A ferromagnet with one antiferromagnetic bond on a graph of six sites and eight bonds

For spins ½, Dᵢⱼ = 1/4 − Sᵢ·Sⱼ projects a pair on its singlet. Up to which K is the polarized state, of energy 0, a ground state?
  (a) H = 3D₁₂ + D₁₃ + 2D₂₄ + 3D₃₄ + 3D₃₅ + 3D₄₆ + 3D₅₆ − K·D₂₅
  (b) H = D₁₂ + D₁₃ + 3D₂₄ + 3D₂₅ + 3D₃₅ + D₄₆ + D₅₆ − K·D₃₄
  (c) H = 4D₁₂ + 4D₁₃ + 3D₂₄ + 3D₂₅ + 3D₃₅ + 4D₄₆ + 4D₅₆ − K·D₃₄

Bounds are rounded outwards (lower ones down, upper ones up).

(a) By the octopus inequality of Caputo, Liggett and Richthammer, a star of positive couplings obeys Σᵢ JᵢDₖᵢ ≥ Σ JᵢJⱼDᵢⱼ/ΣJ, summed over the pairs of its ends, just as a star of conductances equals a mesh. Remove sites 1, 6, 3 and 4 in turn:
  3D₁₂ + D₁₃ ≥ (3/4)D₂₃
  3D₄₆ + 3D₅₆ ≥ (3/2)D₄₅
  (3/4)D₂₃ + 3D₃₄ + 3D₃₅ ≥ (1/3)D₂₄ + (1/3)D₂₅ + (4/3)D₄₅, making (7/3)D₂₄ and (17/6)D₄₅
  (7/3)D₂₄ + (17/6)D₄₅ ≥ (119/93)D₂₅, making (50/31)D₂₅
So H ≥ (50/31 − K)D₂₅, whatever the number of flipped spins.

One flipped spin with amplitudes cᵢ has 2⟨ψ|Dᵢⱼ|ψ⟩ = (cᵢ − cⱼ)². Take the network's voltages, in reverse order: c₂ = 93, c₅ = 0,
  c₄ = (14c₂ + 17c₅)/31 = 42
  c₃ = (4c₄ + 4c₅ + c₂)/9 = 29
  c₆ = (c₄ + c₅)/2 = 21
  c₁ = (3c₂ + c₃)/4 = 77
Then 2⟨ψ|H|ψ⟩ = 3·16² + 48² + 2·51² + 3·13² + 3·29² + 3·21² + 3·21² − 93²K = 13950 − 8649K. The threshold is exactly K = 50/31 ≈ 1.6129.

Subtracting the mean of c leaves this unchanged, and makes the squared norm 17624 − 262²/6 = 18550/3. At K = 2, then, the ground-state energy is at least 50/31 − 2 = −12/31 ≥ −0.3871 and at most (13950 − 17298)/(2·(18550/3)) = −2511/9275 ≤ −0.2707. Numerically (uncertified) it is −0.280.

(b) Remove sites 1, 6, 2 and 5 in turn:
  D₁₂ + D₁₃ ≥ (1/2)D₂₃
  D₄₆ + D₅₆ ≥ (1/2)D₄₅
  (1/2)D₂₃ + 3D₂₄ + 3D₂₅ ≥ (3/13)D₃₄ + (3/13)D₃₅ + (18/13)D₄₅, making (42/13)D₃₅ and (49/26)D₄₅
  (42/13)D₃₅ + (49/26)D₄₅ ≥ (294/247)D₃₄, making (27/19)D₃₄
So H ≥ (27/19 − K)D₃₄.

The voltages are c₃ = 19, c₄ = 0,
  c₅ = (12c₃ + 7c₄)/19 = 12
  c₂ = (6c₄ + 6c₅ + c₃)/13 = 7
  c₆ = (c₄ + c₅)/2 = 6
  c₁ = (c₂ + c₃)/2 = 13
Then 2⟨ψ|H|ψ⟩ = 6² + 6² + 3·7² + 3·5² + 3·7² + 6² + 6² − 19²K = 513 − 361K. The threshold is exactly K = 27/19 ≈ 1.4211.

The squared norm becomes 759 − 57²/6 = 435/2. At K = 2, then, the ground-state energy is at least 27/19 − 2 = −11/19 ≥ −0.5790 and at most (513 − 722)/(2·(435/2)) = −209/435 ≤ −0.4804. Numerically it is −0.500.

(c) Remove sites 1, 6, 2 and 5 in turn:
  4D₁₂ + 4D₁₃ ≥ 2D₂₃
  4D₄₆ + 4D₅₆ ≥ 2D₄₅
  2D₂₃ + 3D₂₄ + 3D₂₅ ≥ (3/4)D₃₄ + (3/4)D₃₅ + (9/8)D₄₅, making (15/4)D₃₅ and (25/8)D₄₅
  (15/4)D₃₅ + (25/8)D₄₅ ≥ (75/44)D₃₄, making (27/11)D₃₄
So H ≥ (27/11 − K)D₃₄.

The voltages are c₃ = 11, c₄ = 0,
  c₅ = (6c₃ + 5c₄)/11 = 6
  c₂ = (3c₄ + 3c₅ + 2c₃)/8 = 5
  c₆ = (c₄ + c₅)/2 = 3
  c₁ = (c₂ + c₃)/2 = 8
Then 2⟨ψ|H|ψ⟩ = 4·3² + 4·3² + 3·5² + 3·1² + 3·5² + 4·3² + 4·3² − 11²K = 297 − 121K. The threshold is exactly K = 27/11 ≈ 2.4545.

The squared norm becomes 255 − 33²/6 = 147/2. At K = 3, then, the ground-state energy is at least 27/11 − 3 = −6/11 ≥ −0.5455 and at most (297 − 363)/(2·(147/2)) = −22/49 ≤ −0.4489. Numerically it is −0.457.